Local energies of the spin-3/2 Ising chain with single-ion anisotropy and a field along x

Each site n ∈ ℤ has a spin Sₙ of length 3/2 (ħ = 1), and

H = Σₙ [SᶻₙSᶻₙ₊₁ + 0.25 (Sᶻₙ)² − 1.5 Sˣₙ].

Bound the ground-state energy per site, e, by Barta's inequality with Jastrow functions.

Bounds are rounded outwards (lower ones down, upper ones and ⟨H⟩ up), but values after ≈ are rounded to the nearest. Gaps come from the printed bounds.

No off-diagonal element in the z basis is positive. The ground state is then nonnegative, so for any ψ > 0, e is an average of the local energy Hψ/ψ per site over configurations, and at least its minimum. For spins of length s and z component m, put ψ = φ Π √binomial(2s, s + m). A step from m to m ± 1 then contributes s ∓ m in place of a square root. Single and double arrows are m = ±½ and ±3/2.

For φ = 1 the local energy is 0.5625 on the repeated pattern ⇑, −1.9375 on ↑, −1.1875 on ⇑↑, −2.6875 on ⇑↓, −3.9375 on ⇑⇓ and −125/48 on ⇑↑⇓, and a search of all patterns finds nothing lower than −3.9375.

For φ = Πₙ u^((Sᶻₙ)²), lowering Sᶻₙ multiplies φ by u^(−2Sᶻₙ + 1) (with the values before the move).

pattern | local energy | at u = 4/3
⇑ | 2.8125 − 2.25u⁻² | 1.5469
↑ | −1.1875 − 0.75u² | −2.5208
⇑↑ | 0.3125 − 1.125u⁻² − 0.375u² | −0.9870
⇑↓ | −1.1875 − 1.125u⁻² − 0.375u² | −2.4870
⇑⇓ | −1.6875 − 2.25u⁻² | −2.9531
↑↓ | −1.6875 − 0.75u² | −3.0208
↑↑↓ | −73/48 − 0.75u² | −2.8542

Each piece of the local energy depends on at most two consecutive spins, so a configuration is a path through overlapping words, and the lowest is a cycle. The table shows a few, including the lowest from a search of them all, the pattern ↑↓, so e ≥ −145/48 ≈ −3.0208. In units of 1/192, the pieces that depend on a word's last spin and on none later add up to 297 on ⇑⇑, −388 on ⇑↑, −676 on ⇑↓, −567 on ⇑⇓, 9 on ↑⇑, −484 on ↑↑, −580 on ↑↓, −279 on ↑⇓, −279 on ↓⇑, −580 on ↓↑, −484 on ↓↓, 9 on ↓⇓, −567 on ⇓⇑, −676 on ⇓↑, −388 on ⇓↓, 297 on ⇓⇓. With V equal to −96 on ⇑, 0 on ↑, 0 on ↓, −96 on ⇓, adding V(word without its first spin) − V(word without its last) brings each to −580 or more.

For φ = Πₙ u^((Sᶻₙ)²) v^(2 SᶻₙSᶻₙ₊₁), lowering Sᶻₙ multiplies φ by u^(−2Sᶻₙ + 1) v^(−2Sᶻₙ₋₁ − 2Sᶻₙ₊₁).

pattern | local energy | at u = 12/11, v = 13/15
⇑ | 2.8125 − 2.25u⁻²v⁻⁶ | −1.6491
↑ | 0.3125 − 1.5v⁻² − 0.75u²v² | −2.3550
⇑↑ | 1.0625 − 1.125u⁻²v⁻² − 0.75v⁻⁶ − 0.375u²v⁶ | −2.1551
⇑↓ | −0.4375 − 1.125u⁻²v² − 0.75v⁶ − 0.375u²v⁻⁶ | −2.51851
⇑⇓ | −1.6875 − 2.25u⁻²v⁶ | −2.4887
↑↓ | −0.1875 − 1.5v² − 0.75u²v⁻² | −2.5025

With words of three spins, the search finds no cycle below the pattern ⇑↓, so e ≥ −2.5186.

A matrix-product state of bond dimension 16 gives e ≤ −2.382. Each row below optimizes one factor for every product of z components of its type and of even degree. The factors printed above were simplified, so a row of the same type can do better. A gap is the distance to −2.382 as a fraction of that bound's depth below the infinite-temperature energy of 0.3125.

products | factors | e ≥ | gap | some lowest patterns | ⟨H⟩ in ψ | time
one site | 1 | −2.987 | 22% | ⇑⇓, ↑↓ | −1.736 | 0.01 s
pairs, distance ≤ 1 | 2 | −2.507 | 4.6% | ⇑↓, ⇑⇓, ↑↓ | −2.267 | 0.01 s
pairs, distance ≤ 2 | 3 | −2.481 | 3.7% | ⇑⇓, ↑↓, ⇑⇓↑↓ | −2.285 | 0.02 s
pairs, distance ≤ 3 | 4 | −2.462 | 3.0% | ⇑↓⇑⇓, ⇑↓↑⇓, ⇑⇓↑↓ | not computed | 0.1 s
degree ≤ 4, distance ≤ 2 | 12 | −2.419 | 1.4% | ⇑↓, ⇑⇓, ↑↓ | −2.320 | 0.4 s
degree ≤ 4, distance ≤ 3 | 23 | −2.408 | 0.96% | ⇑↓, ⇑⇓, ↑↓ | not computed | 2 s

So local energies and that state give −2.408 ≤ e ≤ −2.382. The lower bound comes from the optimized factors of the row “degree ≤ 4, distance ≤ 3”, by a separate certificate that is not printed. For comparison, locally translation-invariant density matrices on three spins give e ≥ −2.410 (0.05 s).